Classical Heisenberg spins on the spinel cation lattice, with J₁, J₂, J₃, J₅ and J₅′

The infinite spinel cation lattice has sites (1,1,−3), (3,−1,−1) of type A and (0,0,0), (2,2,0), (2,0,2), (0,2,2) of type B, repeated with periods (4,4,0), (4,0,4) and (0,4,4), with metric R² = x² + y² + z². Each site has a classical unit vector S in three dimensions, and H = Σ J Sᵢ·Sⱼ, counting each pair once, with couplings labelled by symmetry class.

class | R² | example | pairs per site
1 | 8 | (0,0,0) to (2,2,0), B–B | 2
2 | 11 | (−3,1,1) to (0,0,0), A–B | 4
3 | 12 | (−1,3,−1) to (−3,1,1), A–A | 2/3
5 | 27 | (5,1,1) to (0,0,0), A–B | 4
5′ | 27 | (3,3,3) to (0,0,0), A–B, Δz = ±3 | 4/3

Bound the ground-state energy per site, E₀, for (J₁, J₂, J₃, J₅, J₅′) = (8, 2, −4, 2, −1), (12, 6, 12, 9, −11), (6, −1, 3, 2, −2) and (4, −4, 1, 2, 2).

Decimal bounds are rounded outwards (lower ones down, upper ones up). Gaps come from the printed bounds.

The Luttinger–Tisza method relaxes |S| = 1 on every site to ⟨|S|²⟩ = 1 on average. The energy is then a quadratic form in Fourier modes, so E₀ ≥ min λ(k), where λ is the lowest eigenvalue of Λ = ½ Σ J e^(ik·r), summed over the separations r from one sublattice to another. Here k·r = ux + vy + wz, and the sublattices are those of (1,1,−3), (3,−1,−1), (0,0,0), (0,2,2), (2,0,2) and (2,2,0). The nonzero upper entries are
Λ₁₂ = 2J₃(cos 2u cos 2v cos 2w + i sin 2u sin 2v sin 2w)
Λ₁₃ = (1/2)J₂(e^(i(3u−v−w)) + e^(i(−u+3v−w)) + e^(i(−u−v+3w))) + (1/2)J₅(e^(i(−u−v−5w)) + e^(i(−u−5v−w)) + e^(i(−5u−v−w))) + (1/2)J₅′ e^(i(3u+3v+3w))
Λ₁₄ = (1/2)J₂(e^(i(3u+v+w)) + e^(i(−u+v−3w)) + e^(i(−u−3v+w))) + (1/2)J₅(e^(i(−u+5v+w)) + e^(i(−u+v+5w)) + e^(i(−5u+v+w))) + (1/2)J₅′ e^(i(3u−3v−3w))
Λ₁₅ = (1/2)J₂(e^(i(u+3v+w)) + e^(i(u−v−3w)) + e^(i(−3u−v+w))) + (1/2)J₅(e^(i(5u−v+w)) + e^(i(u−v+5w)) + e^(i(u−5v+w))) + (1/2)J₅′ e^(i(−3u+3v−3w))
Λ₁₆ = (1/2)J₂(e^(i(u+v+3w)) + e^(i(u−3v−w)) + e^(i(−3u+v−w))) + (1/2)J₅(e^(i(5u+v−w)) + e^(i(u+5v−w)) + e^(i(u+v−5w))) + (1/2)J₅′ e^(i(−3u−3v+3w))
Λ₂₃ = (1/2)J₂(e^(i(u+v−3w)) + e^(i(u−3v+w)) + e^(i(−3u+v+w))) + (1/2)J₅(e^(i(5u+v+w)) + e^(i(u+5v+w)) + e^(i(u+v+5w))) + (1/2)J₅′ e^(i(−3u−3v−3w))
Λ₂₄ = (1/2)J₂(e^(i(u+3v−w)) + e^(i(u−v+3w)) + e^(i(−3u−v−w))) + (1/2)J₅(e^(i(5u−v−w)) + e^(i(u−v−5w)) + e^(i(u−5v−w))) + (1/2)J₅′ e^(i(−3u+3v+3w))
Λ₂₅ = (1/2)J₂(e^(i(3u+v−w)) + e^(i(−u+v+3w)) + e^(i(−u−3v−w))) + (1/2)J₅(e^(i(−u+5v−w)) + e^(i(−u+v−5w)) + e^(i(−5u+v−w))) + (1/2)J₅′ e^(i(3u−3v+3w))
Λ₂₆ = (1/2)J₂(e^(i(3u−v+w)) + e^(i(−u+3v+w)) + e^(i(−u−v−3w))) + (1/2)J₅(e^(i(−u−v+5w)) + e^(i(−u−5v+w)) + e^(i(−5u−v+w))) + (1/2)J₅′ e^(i(3u+3v−3w))
Λ₃₄ = J₁ cos(2v+2w)
Λ₃₅ = J₁ cos(2u+2w)
Λ₃₆ = J₁ cos(2u+2v)
Λ₄₅ = J₁ cos(2u−2v)
Λ₄₆ = J₁ cos(2u−2w)
Λ₅₆ = J₁ cos(2v−2w)

Symmetric points of the zone, with some exact eigenvalues, are:
k₁ = (0°, 0°, 0°): −2J₃, −J₁ (×3), and two more
k₂ = (45°, 0°, 0°): −J₁ (×2), and four more
k₃ = (45°, 22.5°, 0°): J₁ (×2), and four more
k₄ = (22.5°, 22.5°, 22.5°): −J₁ (×2), and four more

For (8, 2, −4, 2, −1), in terms of each class's mean C = ⟨Sᵢ·Sⱼ⟩, the energy per site is E = 16C₁ + 8C₂ − (8/3)C₃ + 8C₅ − (4/3)C₅′ ≥ −36. A squared sum of the spins a, b, c, … of a cluster is never negative, and averaging it over the cluster's symmetry images constrains these means. Brackets give the classes of its pairs. Elaborate squares can do better than simple ones, but are listed only where they match the best bound from λ.
On the 5-site cluster a (0,0,0), b (2,2,0), c (−3,1,1), d (2,0,2), e (0,2,2) [ab, ad, ae, bd, be, de in class 1; ac, ce in 2; bc, cd in 5], L₁ = ⟨|a + b + c + d + e|²⟩ = 5 + 12C₁ + 4C₂ + 4C₅ ≥ 0.
On the tetrahedron a (3,−1,−1), b (0,0,0), c (2,2,0), d (2,0,2) [bc, bd, cd in 1; ab, ac, ad in 2], L₂ = ⟨|2a + b + c + d|²⟩ = 7 + 6C₁ + 12C₂ ≥ 0.
On the sites of L₁, ⟨|a + b + 2c + d + e|²⟩ = 8 + 12C₁ + 8C₂ + 8C₅, so L₃ = 2 + 3C₁ + 2C₂ + 2C₅ ≥ 0.
On (0,0,0), (5,1,1), (3,3,3) [bc in 3; ab in 5; ac in 5′], L₄ = ⟨|a + b − c|²⟩ = 3 − 2C₃ + 2C₅ − 2C₅′ ≥ 0. So E + 35/3 = (8/9)L₁ + (1/9)L₂ + (14/9)L₃ + (2/3)L₄ + (4/3)(1 − C₃) ≥ 0.
In floating point, λ = −14.3159, −8, −8.1231, −8 at the symmetric points. The least found is −14.3159, at k₁. That is weaker than the bound so far. The eigenvector at (0°, 0°, 0°) would need |S|² = (2.58, 2.58, 0.21, 0.21, 0.21, 0.21) on the sublattices.
Lyons and Kaplan fix ⟨|S|²⟩ on each type of site, so a shift of Λ’s diagonal that sums to zero costs unit spins nothing. Adding 64/13 on A and −32/13 on B lifts the least λ to −10.6055, at k₁. A grid of N steps along each reciprocal period misses at most B(2π/N)²/8, where B sums bounds on Λ's second derivatives in those phases. With B = 2295/64, the grid N = 64 (refined only where needed, in interval arithmetic) has the least λ = −10.6055, and so proves E₀ ≥ −10.649, in 20 s. The eigenvector at (0°, 0°, 0°) would need |S|² in about the ratio 1 : 1 : 0.12 : 0.12 : 0.12 : 0.12 on the sublattices.
Coplanar spins at azimuth k·r + φ on the site at r (one φ for each sublattice), with k = (0°, 0°, 0°), φ = (0°, 0°, 180°, 180°, 71.8°, −71.8°), all at polar angle 90° (as whenever none is given), have C = (−0.17571, −0.34383, 1, −0.34383, −0.34383) and E ≤ −10.5208. Noncoplanar spins with k = (0°, 64.8°, 25.2°), φ = (0°, 180°, 90°, −90°, −90°, 90°) and polar angles (7.1°, 7.1°, 115.2°, 159.7°, 90°, 90°) have C = (−0.17832, −0.36963, 0.99093, −0.30727, −0.24547) and E ≤ −10.5835. So −10.649 ≤ E₀ ≤ −10.5835. Relative to the size of the upper bound, the gaps were 240% (bonds), 10% (squares) and 0.62% (Lyons–Kaplan, mostly from the grid).

For (12, 6, 12, 9, −11), E = 24C₁ + 24C₂ + 8C₃ + 36C₅ − (44/3)C₅′ ≥ −320/3.
On the tetrahedron a (0,0,0), b (2,2,0), c (4,−2,2), d (−1,−1,3) [ab in 1; ad in 2; ac, bc in a further class 4, with R² = 24; cd in 5; bd in 5′], L₅ = ⟨|a − b + c + 2d|²⟩ = 7 − 2C₁ + 4C₂ + 4C₅ − 4C₅′ ≥ 0.
On (3,−1,−1), (0,0,0), (5,1,1) [ab in 2; ac in 3; bc in 5], L₆ = ⟨|a + b + c|²⟩ = 3 + 2C₂ + 2C₃ + 2C₅ ≥ 0.
On (0,0,0), (5,1,1), (0,2,2) [ac in 1; ab, bc in 5], L₇ = ⟨|a + b + c|²⟩ = 3 + 2C₁ + 4C₅ ≥ 0. So E + 611/12 = (13/2)L₃ + (3/4)L₅ + 4L₆ + 3L₇ + (35/3)(1 − C₅′) ≥ 0.
Here λ = −24, −20.6833, −16, −18.8596 at the symmetric points. The least found is −46.1628, at k = (21°, 0°, 0°). With B = 1053/8, the grids N = 8, 64, 8192 have the least λ = −46.0158, −46.1624, −46.1628, and so prove E₀ ≥ −56.2, −46.33, −46.1629, in 3 s. The eigenvector there would need |S|² = (1.76, 1.76, 0.62, 0.62, 0.62, 0.62) on the sublattices.
Adding 406/17 on A and −203/17 on B lifts the least λ to −41.7031, at k = (20.8°, 0°, 0°). With B = 1053/8, the grid N = 8192 has the least λ = −41.7031, and so proves E₀ ≥ −41.7032, in 3 s.
Coplanar spins with k = (0°, 0°, −20.8°), φ = (0°, 180°, 90°, −90°, −90°, 90°) have C = (−0.16520, 0.05866, −0.74780, −0.56017, 0.88620) and E ≤ −41.7030. So −41.7032 ≤ E₀ ≤ −41.7030. The gaps were 156% (bonds), 22% (squares), 11% (Luttinger–Tisza) and 0.00048% (Lyons–Kaplan, all from the grid and rounding).

For (6, −1, 3, 2, −2), E = 12C₁ − 4C₂ + 2C₃ + 8C₅ − (8/3)C₅′ ≥ −86/3.
On the sites of L₄, ⟨|b + 2c − a|²⟩ = 6 + 4C₃ − 2C₅ − 4C₅′, so L₈ = 3 + 2C₃ − C₅ − 2C₅′ ≥ 0.
On a (3,−1,−1), b (0,0,0), c (2,2,0), d (2,0,2), e (0,2,2) [bc, bd, be, cd, ce, de in 1; ab, ac, ad in 2; ae in 5′], L₉ = ⟨|b + c + d + e − a|²⟩ = 5 + 12C₁ − 6C₂ − 2C₅′ ≥ 0.
On a (3,−1,−1), b (0,0,0), c (5,1,1), d (0,2,2) [bd in 1; ab in 2; ac in 3; bc, cd in 5; ad in 5′], L₁₀ = ⟨|a + b + 2c + d|²⟩ = 7 + 2C₁ + 2C₂ + 4C₃ + 8C₅ + 2C₅′ ≥ 0.
On the tetrahedron a (0,0,0), b (2,2,0), c (−3,1,1), d (−1,−1,3) [ab in 1; ac, ad in 2; cd in 3; bc in 5; bd in 5′], L₁₁ = ⟨|c + 2d − a − b|²⟩ = 7 + 2C₁ − 6C₂ + 4C₃ − 2C₅ − 4C₅′ ≥ 0. So E + 6149/498 = (331/166)L₇ + (56/83)L₈ + (319/498)L₉ + (17/166)L₁₀ + (5/83)L₁₁ ≥ 0.
Here λ = −6, −6, −6.1623, −6 at the symmetric points. The least found is −11.4973, at k = (10.5°, 10.5°, 10.5°). With B = 2241/64, the grids N = 8, 64, 8192 have the least λ = −11.4635, −11.4971, −11.49729, and so prove E₀ ≥ −14.2, −11.540, −11.4973, in 30 s. The eigenvector there would need |S|² = (1.62, 1.62, 2.13, 0.21, 0.21, 0.21) on the sublattices.
Adding 199/50 on A and −199/100 on B lifts the least λ to −10.8957, at k = (10°, 10°, 10°). With B = 2241/64, the grid N = 8192 has the least λ = −10.89569, and so proves E₀ ≥ −10.8957, in 30 s. The eigenvector there would need |S|² = (0.9986, 0.9986, 3.1097, 0.2977, 0.2977, 0.2977) on the sublattices.
Coplanar spins with k = (17°, 0°, 0°), φ = (0°, 180°, −90°, −90°, 90°, 90°) have C = (−0.21936, 0.06413, −0.82904, −0.52698, 0.77715) and E ≤ −10.8351. So −10.8957 ≤ E₀ ≤ −10.8351. The gaps were 165% (bonds), 14% (squares), 6.1% (Luttinger–Tisza) and 0.56% (Lyons–Kaplan).

For (4, −4, 1, 2, 2), E = 8C₁ − 16C₂ + (2/3)C₃ + 8C₅ + (8/3)C₅′ ≥ −106/3.
On the sites of L₂, ⟨|b + c + d − a|²⟩ = 4 + 6C₁ − 6C₂, so L₁₂ = 2 + 3C₁ − 3C₂ ≥ 0.
On the sites of L₆, L₁₃ = ⟨|b + c − a|²⟩ = 3 − 2C₂ − 2C₃ + 2C₅ ≥ 0.
On a (0,0,0), b (2,2,0), c (−3,1,1), d (0,2,2), e (−1,−1,3) [ab, ad, bd in 1; ac, ae, cd, de in 2; ce in 3; bc in 5; be in 5′], L₁₄ = ⟨|b + c + e − a − d|²⟩ = 5 − 2C₁ − 8C₂ + 2C₃ + 2C₅ + 2C₅′ ≥ 0.
On the sites of L₉, ⟨|b + c + d − 2a − e|²⟩ = 8 − 12C₂ + 4C₅′, so L₁₅ = 2 − 3C₂ + C₅′ ≥ 0. So E + 1121/72 = (37/24)L₇ + (37/18)L₁₂ + (7/24)L₁₃ + (5/8)L₁₄ + (17/12)L₁₅ ≥ 0.
Here λ = −4, −4, −10.2462, −13.6510 at the symmetric points. The least found is −13.6510, at k₄. With B = 135/4, the grids N = 8, 64, 4096 each have the least λ = −13.65097, and so prove E₀ ≥ −16.3, −13.692, −13.6510, in 60 s. The eigenvector at (22.5°, 22.5°, 22.5°) would need |S|² = (1.447, 1.447, 3.106, 0, 0, 0) on the sublattices.
Adding 209/50 on A and −209/100 on B lifts the least λ to −13.1872, at k = (26.7°, 26.7°, 13.1°). With B = 135/4, the grid N = 8192 has the least λ = −13.1872, and so proves E₀ ≥ −13.1873, in 30 s. The eigenvector there would need |S|² = (0.999, 0.999, 3.132, 0.135, 0.135, 0.600) on the sublattices.
Coplanar spins with k = (0°, 28.3°, 28.3°), φ = (0°, 0°, 0°, 0°, 138.4°, −138.4°) have C = (−0.32036, 0.24880, 0.30303, −0.26276, −0.86600) and E ≤ −10.7530. So −13.1873 ≤ E₀ ≤ −10.7530. The gaps were 229% (bonds), 45% (squares), 27% (Luttinger–Tisza) and 23% (Lyons–Kaplan).